Zero-range trimers of two identical ¹³³Cs bosons and one ⁶Li atom

Two identical ¹³³Cs bosons and one ⁶Li atom are at rest in the continuum, with orbital angular momentum L = 0. Units are such that ħ²/2m = 6/133 and 1. The ¹³³Cs–⁶Li pairs alone have zero-range s-wave forces, which act only while the third particle's wave number q is below Λ = 1. The scattering length is a = −20, −100, −3000, ∞, 5000, 100 or 40. Enclose the trimers' energies E = −B.

Bounds and ranges are rounded outwards (lower ends down, upper ends up), with λ rounded up. Percentage excesses and successive ratios come from the printed bounds.

Counting levels. Below the dimer threshold, the number of levels under −B equals the number of eigenvalues above 1 of the Skorniakov–Ter-Martirosian kernel K(q, q′) on 0 < q < Λ (Birman–Schwinger). With k = ħ²/2m, a pair ij and its spectator l have kinetic energy κp² + νq², where κ = kᵢ + kⱼ and ν = kₗ + kᵢkⱼ/κ, and d(q) is the pair's inverse scattering amplitude. Passing a particle k from a pair κ to a pair κ′ contributes w/(π sin φ) times the Legendre function Q₀(z) = artanh(1/z), where sin φ = k/√(κκ′) and w counts the exchanges:
¹³³Cs–⁶Li has κ = 139/133 and ν ≈ 0.08828, so d(q) = √(0.08447q² + (133/139)B) − 1/a;
w = 1 and sin φ ≈ 0.9568 give K ≈ 0.3327 Q₀[((139/133)q² + (139/133)q′² + B)/(2qq′)]/√(d(q) d(q′)).
These decimals are rounded, and everything is calculated from the unrounded κ, ν and sin φ.

Scale invariance. At B = 1/a = 0 and without the cut-off, K multiplies q^(is − 1/2) by 2w sinh(φs)/[s sin 2φ cosh(πs/2)]. At s = 0 and φ ≈ 1.2759 this becomes 2wφ/sin 2φ, which is at most λ = 4.589. It falls to 1 at s₀ ∈ [1.98571, 1.98572], so when every a is infinite there is an Efimov tower, with energy ratios tending to exp(2π/s₀) ≈ 23.67. Since Q₀ is positive and falls as B grows, Schur's test rules out levels below −B if d(q) ≥ λq√(ν/κ) for all q < Λ. Take a = −20. The worst q is Λ, so B ≤ κ(λΛ√(ν/κ) + 1/a)² − νΛ² ≤ 1.64.

Sharper tests. A trace of K² or K⁴ below 1 also excludes levels. For two-sided bounds, K is interpolated at n Gauss points on each of about 9 panels (more at shallower depths). Analyticity bounds the error in the Hilbert–Schmidt norm by a δ ∝ 3⁻ⁿ, and no eigenvalue moves by more. For the lowest level:
test | B ≥ | B ≤ | its excess over the best lower bound | time
Schur's test | – | 1.64 | 4144% | <0.01 s
tr K² < 1 | – | 0.0412 | 6.6% | 0.08 s
tr K⁴ < 1 | – | 0.038698 | 0.15% | 0.08 s
n = 7, δ ≈ 0.085 | 0.021 | 0.052 | 35% | 0.1 s
n = 10, δ ≈ 0.0031 | 0.0382 | 0.0391 | 1.2% | 0.1 s
n = 14, δ ≈ 3.9×10⁻⁵ | 0.038633 | 0.038644 | 0.014% | 0.1 s
n = 19, δ ≈ 1.6×10⁻⁷ | 0.03863840 | 0.03863851 | 0.00028% | 0.2 s
At that level K's largest eigenvalues in size are about 1.000, 0.213, 0.065, 0.023 and 0.009; all but the 1 are slack in the traces. As the depth below threshold shrinks, the three highest eigenvalues rise (uncertified; the trace runs over all, unrounded):
depth | first | second | third | tr K²
4 | 0.0214 | 0.00012 | 9.6×10⁻⁷ | 0.0004585
0.4 | 0.2506 | 0.0176 | 0.00187 | 0.06311
0.04 | 0.9872 | 0.2079 | 0.0626 | 1.022
0.004 | 1.659 | 0.5498 | 0.2343 | 3.127
0.0004 | 1.898 | 0.7621 | 0.3747 | 4.394
4×10⁻⁶ | 1.947 | 0.8332 | 0.4410 | 4.811
4×10⁻⁸ | 1.948 | 0.8343 | 0.4426 | 4.821

The spectrum, with n = 19 (14 for the last column) and up to five levels. Depths are measured from the threshold.
a | threshold B | depths of the levels | any other is shallower than
−20 | 0 | [0.03863, 0.03864] | 9×10⁻¹³
−100 | 0 | [0.05311, 0.05312]; [0.001112, 0.001113] | 9×10⁻¹³
−3000 | 0 | [0.05690, 0.05691]; [0.001841, 0.001842]; [7.224×10⁻⁵, 7.225×10⁻⁵]; [2.148×10⁻⁶, 2.150×10⁻⁶] | 9×10⁻¹³
∞ | 0 | [0.057033, 0.057034]; [0.0018688, 0.0018690]; [7.8166×10⁻⁵, 7.8170×10⁻⁵]; [3.3009×10⁻⁶, 3.3012×10⁻⁶]; [1.3945×10⁻⁷, 1.3948×10⁻⁷] | –
5000 | 4.180×10⁻⁸ | [0.05711, 0.05712]; [0.001885, 0.001886]; [8.177×10⁻⁵, 8.178×10⁻⁵]; [4.046×10⁻⁶, 4.048×10⁻⁶]; [2.885×10⁻⁷, 2.886×10⁻⁷] | –
100 | 0.0001045 | [0.06096, 0.06097]; [0.002675, 0.002676]; [0.0002404, 0.0002405]; [2.562×10⁻⁵, 2.563×10⁻⁵]; [1.737×10⁻⁸, 1.740×10⁻⁸] | –
40 | 0.0006532 | [0.06670, 0.06671]; [0.003779, 0.003780]; [0.0004144, 0.0004145]; [2.046×10⁻⁵, 2.047×10⁻⁵] | 7×10⁻⁸
At a = ∞ successive ratios lie in [30.51, 30.52], [23.90, 23.92], [23.67, 23.69] and [23.66, 23.68], against the limit of about 23.67. At a = −20, −100 and −3000 the trimer is Borromean, as no pair binds.